A lower bound worked in full for H₂SiNH₂⁺, (4e, 4o)

The model geometry is planar C2v, with these bond lengths in Å: Si–N 1.65; N–H1, N–H2 1.02; Si–H3, Si–H4 1.47. Angles: H1–N–Si 124°, H3–Si–N 117°. H is the Coulomb Hamiltonian of 4 electrons in the 4 natural orbitals of a ¹A₁ CASSCF/cc-pVDZ solution, with 10 inner orbitals (6 a₁, 1 b₁, 3 b₂) kept full.

Orbitals (C2v labels; main atomic weights):
1 (a₁): σ(Si–N); N 2p 52%, Si 3p 21%
2 (b₁): π(Si–N); N 2p 79%, Si 3p 19%
3 (b₁): π*(Si–N); Si 3p 56%, N 2p 19%, non-valence 25%
4 (a₁): σ*(Si–N); Si 3p 32%, Si 3s 24%, N 2p 17%, non-valence 13%

With E_pq = Σ_σ a†_pσ a_qσ, and leaving out the constant energy of the nuclei and inner orbitals, H = Σ h_pq E_pq + ½ Σ (pq|rs)(E_pq E_rs − δ_qr E_ps). The integrals below, rounded to whole millihartrees (mEh), define this finite model, whose lower bounds say nothing about the continuum. Those not related to them by permutation symmetry are zero.
h₁₁ = −2700, h₂₂ = −2231, h₃₃ = −1633, h₄₄ = −1642, h₁₄ = −374, h₂₃ = −390
(11|11) = 696, (22|22) = 538, (33|33) = 483, (44|44) = 622, (11|22) = 535, (11|33) = 498, (11|44) = 634, (22|33) = 486, (22|44) = 506, (33|44) = 499
(12|12) = 57, (13|13) = 23, (14|14) = 156, (23|23) = 140, (24|24) = 30, (34|34) = 56
(11|14) = 144, (11|23) = 122, (12|13) = 8, (12|24) = 9, (12|34) = 49, (13|24) = 26, (13|34) = 2, (14|22) = 119, (14|23) = 115, (14|33) = 89, (14|44) = 129, (22|23) = 149, (23|33) = 114, (23|44) = 110, (24|34) = 1

Enclose its lowest singlet energy E by a trial state and a certificate short enough to check.

Energy bounds are rounded outwards (lower ones down, upper ones up), and floors on eigenvalues and the certificate's constant are rounded down. Gaps come from the printed energies.

The determinant Φ with occupations |2200⟩ has E₀ = 2h₁₁ + 2h₂₂ + (11|11) + (22|22) + 4(11|22) − 2(12|12) = −6602. These orthogonal functions have its spin:
E₃₂E₄₁Φ, with squared norm 4 and coupling to Φ −2(13|24) + 4(14|23) = 408
E₃₂²Φ/2, with coupling to Φ (23|23) = 140, lies −2h₂₂ + 2h₃₃ − (22|22) + (33|33) − 4(11|22) + 4(11|33) + 2(12|12) − 2(13|13) = 1061 above it
E₄₁²Φ/2, with coupling to Φ (14|14) = 156
On Φ and these, H − E₀ has the lower triangle [0; 408, 7068; 140, 362, 1061; 156, 362, 0, 1980]. The coefficients 1, −0.05, −0.11, −0.07 give E ≤ −6602 − 46.7139/1.027 ≤ −6647.48. Full CI, which is numerically exact, gives E ≤ −6651.369, so the correlation energy E₀ − E is 49.369 mEh.

On 4 electrons, H is a sum over pairs of K = (h + h′)/3 + v, where h and h′ act on the pair's two electrons and v is their repulsion. A singlet has on average 3 singlet and 3 triplet pairs. Each costs at least K's lowest eigenvalue for its spin (the D condition). The normalized pair 11 has 2×(−2700)/3 + 696 = −1104.0, and 12 has (−2700 − 2231)/3 + 535 ± 57. Here are K's blocks, as rounded lower triangles, each with a floor on its eigenvalues that was proved by exact elimination.
Singlet 11, 14, 22, 23, 33, 44: [−1104.0; 27.3, −657.3; 57.0, 12.7, −949.3; 11.3, 75.0, 26.9, −662.0; 23.0, 2.8, 140.0, −22.6, −605.7; 156.0, 6.1, 30.0, 1.4, 56.0, −472.7] ≥ −1154.4
Singlet 12, 13, 24, 34: [−1051.7; 0, −923.3; 3.3, 164.0, −755.0; 141.0, −33.7, −19.0, −536.7] ≥ −1088.3
Triplet 12, 13, 24, 34: [−1165.7; −16.0, −969.3; 14.7, −66.0, −815.0; −89.0, 37.7, −21.0, −648.7] ≥ −1181.3
Triplet 14, 23: [−969.3; 23.0, −942.0] ≥ −982.5
So E ≥ −3×1154.4 − 3×1181.3 = −7007.1, a gap of 721% of the correlation energy.

Holes give the Q condition. The full shell has the Fock elements F₁₁ = −2700 + 696 + 2×535 − 57 + 2×498 − 23 + 2×634 − 156 = 1094, F₂₂ = −2231 + 538 + 2×535 − 57 + 2×486 − 140 + 2×506 − 30 = 1134, F₃₃ = −1633 + 483 + 2×498 − 23 + 2×486 − 140 + 2×499 − 56 = 1597, F₄₄ = −1642 + 622 + 2×634 − 156 + 2×506 − 30 + 2×499 − 56 = 2016, F₁₄ = 304 and F₂₃ = 328, and the energy tr(h + F) = −2365. Its 4 holes have −F for h and the same repulsion, and form 3 singlet and 3 triplet pairs.
Singlet 11, 14, 22, 23, 33, 44: [−33.3; 60.3, −246.7; 57.0, 12.7, −218.0; 11.3, 75.0, 56.1, −284.3; 23.0, 2.8, 140.0, 6.6, −581.7; 156.0, 39.1, 30.0, 1.4, 56.0, −722.0] ≥ −771.1
Singlet 12, 13, 24, 34: [−150.7; 20.7, −376.0; 26.7, 164.0, −514.0; 141.0, −10.3, 1.7, −649.3] ≥ −687.3
Triplet 12, 13, 24, 34: [−264.7; 4.7, −422.0; −8.7, −66.0, −574.0; −89.0, 14.3, −0.3, −761.3] ≥ −777.5
Triplet 14, 23: [−558.7; 23.0, −564.3] ≥ −584.7
So E ≥ −2365 − 3×771.1 − 3×777.5 = −7010.8, a gap of 728%.

Subtracting squares first does better. Let γ_pq = ⟨E_pq⟩ and Γ_pq,rs = Σ_στ ⟨a†_pσ a†_qτ a_sτ a_rσ⟩ = Γ_qp,sr = Γ_rs,pq in a real state, so that ⟨H⟩ = Σ h_pq γ_pq + ½ Σ (pr|qs) Γ_pq,rs. ‖B‖² is ⟨B†B⟩ summed over any spin components, P†_pq = a†_p↑a†_q↓ + a†_q↑a†_p↓ (one term if p = q), and σ_pq = a†_p σ a_q with Pauli's matrices.
s₁ = ‖E₁₂ + 0.67E₄₃ + 0.29E₁₃‖² = γ₂₂ + 0.533γ₃₃ + 0.58γ₂₃ + Γ₁₂,₂₁ + 0.0841Γ₁₃,₃₁ + 0.4489Γ₃₄,₄₃ + 0.58Γ₁₂,₃₁ + 1.34Γ₁₃,₂₄ + 0.3886Γ₁₃,₃₄
s₂ = ‖E₁₄ + 0.48E₂₃ + 0.17E₃₂ + 0.13E₄₁‖² = 0.0169γ₁₁ + 0.0289γ₂₂ + 0.2304γ₃₃ + γ₄₄ + 1.0169Γ₁₄,₄₁ + 0.2593Γ₂₃,₃₂ + 0.26Γ₁₁,₄₄ + 0.4648Γ₁₂,₄₃ + 1.0042Γ₁₃,₄₂ + 0.1632Γ₂₂,₃₃
s₃ = ‖P†₂₂ + 0.62P†₁₁ + 0.13P†₃₃ + 0.1P†₄₄‖² = 1.4113 − 0.3844γ₁₁ − γ₂₂ − 0.0169γ₃₃ − 0.01γ₄₄ + 0.1922Γ₁₁,₁₁ + 0.5Γ₂₂,₂₂ + 0.00845Γ₃₃,₃₃ + 0.005Γ₄₄,₄₄ + 0.62Γ₁₁,₂₂ + 0.0806Γ₁₁,₃₃ + 0.062Γ₁₁,₄₄ + 0.13Γ₂₂,₃₃ + 0.1Γ₂₂,₄₄ + 0.013Γ₃₃,₄₄
s₄ = ‖P†₁₄ + 0.57P†₁₁ + 0.37P†₂₃‖² = 2.5987 − 1.3249γ₁₁ − 0.1369γ₂₂ − 0.1369γ₃₃ − γ₄₄ − 1.14γ₁₄ + 0.16245Γ₁₁,₁₁ + Γ₁₄,₁₄ + Γ₁₄,₄₁ + 0.1369Γ₂₃,₂₃ + 0.1369Γ₂₃,₃₂ + 1.14Γ₁₁,₁₄ + 0.4218Γ₁₁,₂₃ + 0.74Γ₁₄,₂₃ + 0.74Γ₁₄,₃₂
s₅ = ‖P†₁₁ − 0.62P†₂₂ + 0.04P†₄₄ − 0.03P†₃₃‖² = 1.3869 − γ₁₁ − 0.3844γ₂₂ − 0.0009γ₃₃ − 0.0016γ₄₄ + 0.5Γ₁₁,₁₁ + 0.1922Γ₂₂,₂₂ + 0.00045Γ₃₃,₃₃ + 0.0008Γ₄₄,₄₄ − 0.62Γ₁₁,₂₂ − 0.03Γ₁₁,₃₃ + 0.04Γ₁₁,₄₄ + 0.0186Γ₂₂,₃₃ − 0.0248Γ₂₂,₄₄ − 0.0012Γ₃₃,₄₄
s₆ = ‖E₁₃ − 0.29E₁₂ + 0.01E₄₃‖² = 0.0841γ₂₂ + 1.0001γ₃₃ − 0.58γ₂₃ + 0.0841Γ₁₂,₂₁ + Γ₁₃,₃₁ + 0.0001Γ₃₄,₄₃ − 0.58Γ₁₂,₃₁ − 0.0058Γ₁₃,₂₄ + 0.02Γ₁₃,₃₄
s₇ = ‖P†₂₂ + 0.4P†₂₃ + 0.14P†₁₄ + 0.1P†₃₃‖² = 1.3692 − 0.0196γ₁₁ − 1.16γ₂₂ − 0.17γ₃₃ − 0.0196γ₄₄ − 0.88γ₂₃ + 0.0196Γ₁₄,₁₄ + 0.0196Γ₁₄,₄₁ + 0.5Γ₂₂,₂₂ + 0.16Γ₂₃,₂₃ + 0.16Γ₂₃,₃₂ + 0.005Γ₃₃,₃₃ + 0.28Γ₁₄,₂₂ + 0.112Γ₁₄,₂₃ + 0.112Γ₁₄,₃₂ + 0.028Γ₁₄,₃₃ + 0.8Γ₂₂,₂₃ + 0.1Γ₂₂,₃₃ + 0.08Γ₂₃,₃₃
s₈ = ‖σ₁₄ + 0.33σ₂₃ − 0.09σ₄₁ − 0.08σ₃₂‖² = 0.0243γ₁₁ + 0.0192γ₂₂ + 0.3267γ₃₃ + 3γ₄₄ − 2.0162Γ₁₄,₁₄ − 1.0081Γ₁₄,₄₁ − 0.2306Γ₂₃,₂₃ − 0.1153Γ₂₃,₃₂ + 0.54Γ₁₁,₄₄ + 0.4388Γ₁₂,₃₄ + 0.2194Γ₁₂,₄₃ − 1.3488Γ₁₃,₂₄ − 0.6744Γ₁₃,₄₂ + 0.1584Γ₂₂,₃₃
s₉ = ‖E₂₄ + 0.28E₃₄ + 0.14E₂₁‖² = 0.0196γ₁₁ + 1.0784γ₄₄ + 0.28γ₁₄ + 0.0196Γ₁₂,₂₁ + Γ₂₄,₄₂ + 0.0784Γ₃₄,₄₃ + 0.28Γ₁₂,₂₄ + 0.0784Γ₁₃,₂₄ + 0.56Γ₂₄,₄₃
s₁₀ = ‖E₂₃ − 0.5E₁₄ + 0.08E₄₁ + 0.04E₃₂‖² = 0.0064γ₁₁ + 0.0016γ₂₂ + γ₃₃ + 0.25γ₄₄ + 0.2564Γ₁₄,₄₁ + 1.0016Γ₂₃,₃₂ − 0.08Γ₁₁,₄₄ + 0.12Γ₁₂,₄₃ − 0.9936Γ₁₃,₄₂ + 0.08Γ₂₂,₃₃

In ⟨H⟩ − 140.4s₁ − 387s₂ − 145s₃ − 40.4s₄ − 57s₅ − 99.2s₆ − 57s₇ − 69s₈ − 74s₉ − 99s₁₀, these coefficients change:
constant: −1.4113×145 − 2.5987×40.4 − 1.3869×57 − 1.3692×57 ≥ −466.73
γ₁₁: −2700 − 0.0169×387 + 0.3844×145 + 1.3249×40.4 + 57 + 0.0196×57 − 0.0243×69 − 0.0196×74 − 0.0064×99 ≈ −2542.92
γ₂₂: −2231 − 140.4 − 0.0289×387 + 145 + 0.1369×40.4 + 0.3844×57 − 0.0841×99.2 + 1.16×57 − 0.0192×69 − 0.0016×99 ≈ −2153.85
γ₃₃: −1633 − 0.533×140.4 − 0.2304×387 + 0.0169×145 + 0.1369×40.4 + 0.0009×57 − 1.0001×99.2 + 0.17×57 − 0.3267×69 − 99 ≈ −2000.03
γ₄₄: −1642 − 387 + 0.01×145 + 40.4 + 0.0016×57 + 0.0196×57 − 3×69 − 1.0784×74 − 0.25×99 ≈ −2297.49
γ₁₄: −748 + 1.14×40.4 − 0.28×74 ≈ −722.66
γ₂₃: −780 − 0.58×140.4 + 0.58×99.2 + 0.88×57 ≈ −753.74
Γ₁₁,₁₁: 348 − 0.1922×145 − 0.16245×40.4 − 0.5×57 ≈ 285.07
Γ₁₂,₂₁: 57 − 140.4 − 0.0841×99.2 − 0.0196×74 ≈ −93.19
Γ₁₃,₃₁: 23 − 0.0841×140.4 − 99.2 ≈ −88.01
Γ₁₄,₁₄: 634 − 40.4 − 0.0196×57 + 2.0162×69 ≈ 731.6
Γ₁₄,₄₁: 156 − 1.0169×387 − 40.4 − 0.0196×57 + 1.0081×69 − 0.2564×99 ≈ −234.88
Γ₂₂,₂₂: 269 − 0.5×145 − 0.1922×57 − 0.5×57 ≈ 157.04
Γ₂₃,₂₃: 486 − 0.1369×40.4 − 0.16×57 + 0.2306×69 ≈ 487.26
Γ₂₃,₃₂: 140 − 0.2593×387 − 0.1369×40.4 − 0.16×57 + 0.1153×69 − 1.0016×99 ≈ −66.2
Γ₂₄,₄₂: 30 − 74 = −44
Γ₃₃,₃₃: 241.5 − 0.00845×145 − 0.00045×57 − 0.005×57 ≈ 239.96
Γ₃₄,₄₃: 56 − 0.4489×140.4 − 0.0001×99.2 − 0.0784×74 ≈ −12.84
Γ₄₄,₄₄: 311 − 0.005×145 − 0.0008×57 ≈ 310.23
Γ₁₁,₁₄: 288 − 1.14×40.4 ≈ 241.94
Γ₁₁,₂₂: 57 − 0.62×145 + 0.62×57 = 2.44
Γ₁₁,₂₃: 16 − 0.4218×40.4 ≈ −1.04
Γ₁₁,₃₃: 23 − 0.0806×145 + 0.03×57 ≈ 13.02
Γ₁₁,₄₄: 156 − 0.26×387 − 0.062×145 − 0.04×57 − 0.54×69 + 0.08×99 = 14.77
Γ₁₂,₂₄: 18 − 0.28×74 = −2.72
Γ₁₂,₃₁: 16 − 0.58×140.4 + 0.58×99.2 ≈ −7.9
Γ₁₂,₃₄: 52 − 0.4388×69 ≈ 21.72
Γ₁₂,₄₃: 230 − 0.4648×387 − 0.2194×69 − 0.12×99 ≈ 23.1
Γ₁₃,₂₄: 98 − 1.34×140.4 + 0.0058×99.2 + 1.3488×69 − 0.0784×74 ≈ −2.3
Γ₁₃,₃₄: 4 − 0.3886×140.4 − 0.02×99.2 ≈ −52.54
Γ₁₃,₄₂: 230 − 1.0042×387 + 0.6744×69 + 0.9936×99 ≈ −13.73
Γ₁₄,₂₂: 18 − 0.28×57 = 2.04
Γ₁₄,₂₃: 98 − 0.74×40.4 − 0.112×57 = 61.72
Γ₁₄,₃₂: 52 − 0.74×40.4 − 0.112×57 = 15.72
Γ₁₄,₃₃: 4 − 0.028×57 ≈ 2.4
Γ₂₂,₂₃: 298 − 0.8×57 = 252.4
Γ₂₂,₃₃: 140 − 0.1632×387 − 0.13×145 − 0.0186×57 − 0.1×57 − 0.1584×69 − 0.08×99 ≈ 32.38
Γ₂₂,₄₄: 30 − 0.1×145 + 0.0248×57 ≈ 16.91
Γ₂₃,₃₃: 228 − 0.08×57 = 223.44
Γ₂₄,₄₃: 2 − 0.56×74 = −39.44
Γ₃₃,₄₄: 56 − 0.013×145 + 0.0012×57 ≈ 54.18
Sharing each, unrounded, among its equal moments gives new integrals, and a new K.
Singlet 11, 14, 22, 23, 33, 44: [−1125.14; 0.75, −1116.75; 2.44, 1.44, −1121.81; −0.74, 38.72, 0.82, −963.57; 13.02, 1.70, 32.38, −19.66, −853.42; 14.77, 12.10, 16.91, 1.41, 54.18, −911.20] ≥ −1126.68
Singlet 12, 13, 24, 34: [−1123.78; −7.57, −1104.32; −2.80, −8.01, −1021.78; 22.41, −57.72, −35.34, −946.34] ≥ −1126.69
Triplet 12, 13, 24, 34: [−937.40; 0.33, −928.31; 0.08, 5.72, −933.78; −0.69, 5.17, 4.10, −920.67] ≥ −937.51
Triplet 14, 23: [−646.99; 23.00, −831.16] ≥ −834.00
So E ≥ −466.73 − 3×1126.69 − 3×937.51 = −6659.33, a gap of 16%, and with the short trial state −6659.33 ≤ E ≤ −6647.48.

What each square buys, with the weights optimized afresh each time:
square | E ≥ with those up to it | E ≥ with all but it
s₁ | −6911 | −6865
s₂ | −6839.5 | −6775.6
s₃ | −6769.0 | −6771.8
s₄ | −6734.9 | −6679.4
s₅ | −6708.5 | −6680.1
s₆ | −6677.7 | −6705.3
s₇ | −6671.7 | −6671.1
s₈ | −6665.4 | −6671.6
s₉ | −6661.2 | −6665.4
s₁₀ | −6658.5 | −6661.2

A semidefinite program over all squares of aa, a†a† and a†a (DQG) certifies −6652.338 (a gap of 2.0%, in 0.02 s). Adding T1 and T2′, the sums of two squares of cubic operators whose three-electron terms cancel, gives −6651.431 (a gap of 0.13%, in 0.06 s).